Bose–Hubbard model on the zigzag chain at filling 3/2

Each site of the infinite zigzag chain (short bonds join i to i + 1, and long bonds i to i + 2) holds any number of bosons, n = b†b. A site has 2 short bonds and 2 long bonds.
H = −Σ_short K_ij − ¼ Σ_long K_ij + Σ u_i, with K_ij = b_i†b_j + h.c. and u = 2n(n − 1).
Bound e, the lowest energy per site at mean density ⟨n⟩ = 3/2.

Bounds and percentage ranges are rounded outwards (lower ends down, upper ends up). Gaps and other percentages come from the printed numbers.

Anderson's bound writes H as a sum of overlapping cluster Hamiltonians h, each at least its lowest level. A chemical potential handles the density: replacing u by v = u − 1.1n shifts e by −1.65. Each h conserves N = Σ n, so small N can be diagonalized (levels at or near the minimum are rounded down, to certified floors). For the tail of large N, h is bounded by a sum of one-site floors, since ±K_ij ≤ n_i + n_j.
A short bond has h = −K₁₂ + 0.4(v₁ + v₂). On |2, 1⟩, |3, 0⟩ (symmetrized) it is [−1.72, −√3; −√3, 3.48]. For N = 0…4 the lowest levels are 0, −1.44, −2.234, −2.2441, −1.488. For whole n the floor is 0.8n² − 2.24n ≥ 2n − 5.52 on each end, so h ≥ 2N − 11.04, which is at least −1.04 from N = 5 on.
A long bond has 1/4 times the h of a short bond.
So e ≥ 1.65 − 2.2441 − 0.5611 ≥ −1.156.

For the star of bonds around a site, let h be 0.59u − 1.44n at the centre, plus the mean of 0.34u − 0.63n − K over its 2 short neighbours, plus the mean of 0.07u − 0.12n − 0.25K over its 2 long neighbours. For N = 0…11 the lowest levels are 0, −1.796, −2.687, −3.29, −3.636, −3.838, −3.967, −4.033, −4.0356, −3.978, −3.861, −3.685, and none is below −3.451 from there to N = 15. For whole n the floor is 1.18n² − 3.87n ≥ 0.38n − 3.78 on the centre, 0.34n² − 1.155n ≥ 0.38n − 1.71 on each of 2 tips and 0.07n² − 0.255n ≥ 0.38n − 1.425 on each of 2 tips, so h ≥ 0.38N − 10.05, which is at least −3.97 from N = 16 on. The stars add up to H with u replaced by u − 2.19n, so e ≥ 3.285 − 4.0356 ≥ −0.751.

Trial states bound e from above. The best Gutzwiller product of one-site states that was found has probabilities P(0), P(1), … ≈ 0.071, 0.452, 0.390, 0.081, 0.006, <0.001, … with |⟨b⟩| = 1.13. From its unrounded amplitudes, on-site energy 2.685 and hopping −3.1768 give e ≤ −0.491. Products of clusters of 2 sites, holding 1/2 of the short bonds, give −0.535. Matrix-product states of bond dimension 2, 4, 8 and 12 give −0.625, −0.651, −0.653 and −0.654.

In the table, a cluster's bonds first have equal weights within a class, each with its share of its ends. Then each u, n and bond gets its own weight. The chemical potential is optimized for every entry. Sectors up to the listed N (lower for a row's smaller clusters) are certified one by one, on symmetric states, which hold the lowest level by Perron–Frobenius. A double star is a bond and every bond that touches it. A star's rim is the bonds among its tips. 'With all neighbours' adds every adjacent site, and all bonds among them. An asterisk means that the tail's floor is reached, so a higher N could do better. Gaps from the reweighted bounds to −0.654 are relative to T = 3.24, the size of the hopping energy in the matrix-product state.
clusters | sites | N ≤ | states in the largest sector | e ≥ (equal) | e ≥ (reweighted) | gap | seconds
bonds | 2, 2 | 24 | 13 | −1.156 | −1.156 | 15% | 0.2
triangles | 3 | 8 | 25 | −0.858 | −0.858 | 6.3% | 0.06
two triangles on one bond | 4 | 10 | 146 | −0.811 | −0.800 | 4.5% | 0.2
stars | 5 | 16 | 1485 | −0.756 | −0.750 | 3.0% | 1
stars with their rims | 5 | 13 | 1204 | −0.748 | −0.736 | 2.5% | 0.9
6 consecutive sites | 6 | 18 | 16852 | −0.740 | −0.720 | 2.0% | 5
double stars | 6, 7 | 21 | 148148 | −0.723 | −0.701* | 1.5% | 120
triangles with all neighbours | 7 | 21 | 148148 | −0.715 | −0.698 | 1.4% | 85
bonds with all neighbours | 6, 7 | 21 | 148148 | −0.726 | −0.698 | 1.4% | 79

Once averaged over the lattice's symmetries, a state has the same ⟨n⟩, ⟨u⟩ and ⟨K⟩ throughout each class, and reweighting exploits that. The optimum of the equally weighted triangles with all neighbours has these uncertified averages:
part | averages | its best share of the class's u or K
α: 2 sites of degree 4 | ⟨n⟩ = 1.50, ⟨u⟩ = 2.570 | 0.48
β: 1 site of degree 4 | ⟨n⟩ = 1.49, ⟨u⟩ = 2.557 | 0.26
γ: 2 sites of degree 3 | ⟨n⟩ = 1.50, ⟨u⟩ = 2.594 | 0.20
δ: 2 sites of degree 2 | ⟨n⟩ = 1.51, ⟨u⟩ = 2.525 | 0.06
2 short bonds α–β | ⟨K⟩ = 2.62 | 0.55
1 long bond α–α | ⟨K⟩ = 2.47 | 0.31
2 short bonds α–γ | ⟨K⟩ = 2.64 | 0.35
2 long bonds α–δ | ⟨K⟩ = 2.56 | 0.35
2 long bonds β–γ | ⟨K⟩ = 2.49 | 0.34
2 short bonds γ–δ | ⟨K⟩ = 2.70 | 0.10
After reweighting, ⟨u⟩ = 2.575 on sites, ⟨K⟩ = 2.64 on short bonds and ⟨K⟩ = 2.52 on long bonds. Leaving the weights of n, of u or of the bonds unoptimized gives −0.708, −0.713 or −0.713. With all weights free, also making equivalent sites agree on every P(n) up to n = 5 adds nothing visible. At the reweighted optimum (−0.698) the 7-site cluster has N = 10 and 11 with weights 0.50 and 0.50, and P(n) ≈ 0.061, 0.456, 0.408, 0.071, 0.004, <0.001, … on a site of degree 4, against 0.063, 0.455, 0.405, 0.073, 0.004, <0.001, … in the matrix-product state. Thus −0.698 ≤ e ≤ −0.654, and the Gutzwiller bound is too high by 5.0% to 6.4% of T.

With the hopping scaled by s, using reweighted stars with their rims:
s | e ≥ | Gutzwiller e ≤ | its largest |⟨b⟩|
1/4 | 1.491 | 1.584 | 0.91
1/2 | 0.824 | 0.987 | 1.03
3/4 | 0.070 | 0.280 | 1.09
5/4 | −1.574 | −1.303 | 1.15
3/2 | −2.433 | −2.140 | 1.16
2 | −4.193 | −3.866 | 1.18
As e is concave in s, the true hopping energy at s = 1 is at least (−4.193 + 0.654)/1 = −3.539 and at most (−0.654 − 0.824)/0.5 = −2.956.